Testing a local energy checked on a grid for a quartic potential on the line

A particle on the line has H = −d²/dx² + V with V = x⁴/2 + 4|x|³ − 4|x| (ħ²/2m = 1). E₀ is its lowest energy. The ground state has no node, so work among even states. By symmetry all formulas are written for x > 0. Let C be the least value of Hξ/ξ at x = 1, 2 and 3, where ξ > 0 has −ξ′/ξ = x². Prove or refute the claim E₀ ≥ C.

Bounds are rounded outwards (lower ones down, upper ones up). Gaps and percentages come from the rounded numbers as printed.

The local energy is x⁴/2 + 4x³ − 4x + 2x − x⁴ = −x⁴/2 + 4x³ − 2x, with the values
  x = 1: −1/2 + 4 − 2 = 3/2
  x = 2: −8 + 32 − 4 = 20
  x = 3: −81/2 + 108 − 6 = 123/2
so C = 3/2 = 1.5. But as x → 0 it tends to 0, which is lower, so Barta's inequality with ξ does not give C.

The state ψ = e^(−a²x²/2) has ⟨xⁿ⁺²⟩/⟨xⁿ⟩ = (n + 1)/(2a²) and ⟨x⟩ = 1/(√π·a), and kinetic energy a²/2. So ⟨H⟩ = a²/2 + 3/(8a⁴) + 4/(√π·a³) − 4/(√π·a), which has a minimum near a = 1.32, and a = 4/3 gives E₀ ≤ 8/9 + 243/2048 + 27/(16√π) − 3/√π < 0.27. That is less than C, so the claim is false.

A valid lower bound. For real W(x), integrating ‖ψ′ + Wψ‖² by parts gives H = A†A + U, with A = d/dx + W and U = V + W′ − W² (W(0) = 0 leaves no boundary term). As A†A ≥ 0, E₀ ≥ inf U, and a number lies under U if the difference can be written with no negative term. With W = bx² + ax, U = (1/2 − b²)x⁴ + (4 − 2ab)x³ − a²x² + (2b − 4)x + a, and inf U is largest near a = 0.808 and b = 0.707. For W = 2x²/3 + 2x/3,
  W′ = 4x/3 + 2/3 and W² = 4x⁴/9 + 8x³/9 + 4x²/9
  U = x⁴/18 + 28x³/9 − 4x²/9 − 8x/3 + 2/3
  U + 7/16 = x⁴/18 + 28x³/9 − 4x²/9 − 8x/3 + 53/48 = (x − 1/2)²(x²/18 + 19x/6 + 1/120) + (27/10)(x − 23/36)² ≥ 0
so E₀ ≥ −7/16 > −0.44.

So −0.44 ≤ E₀ ≤ 0.27, a gap of 42% of the zero-point energy (1.68). Numerically (uncertified) E₀ ≈ 0.188. On the same scale the lower bound misses it by 37%, and the upper by 4.9%. C = 1.5 lies above the numerical E₀ by 78% of that scale.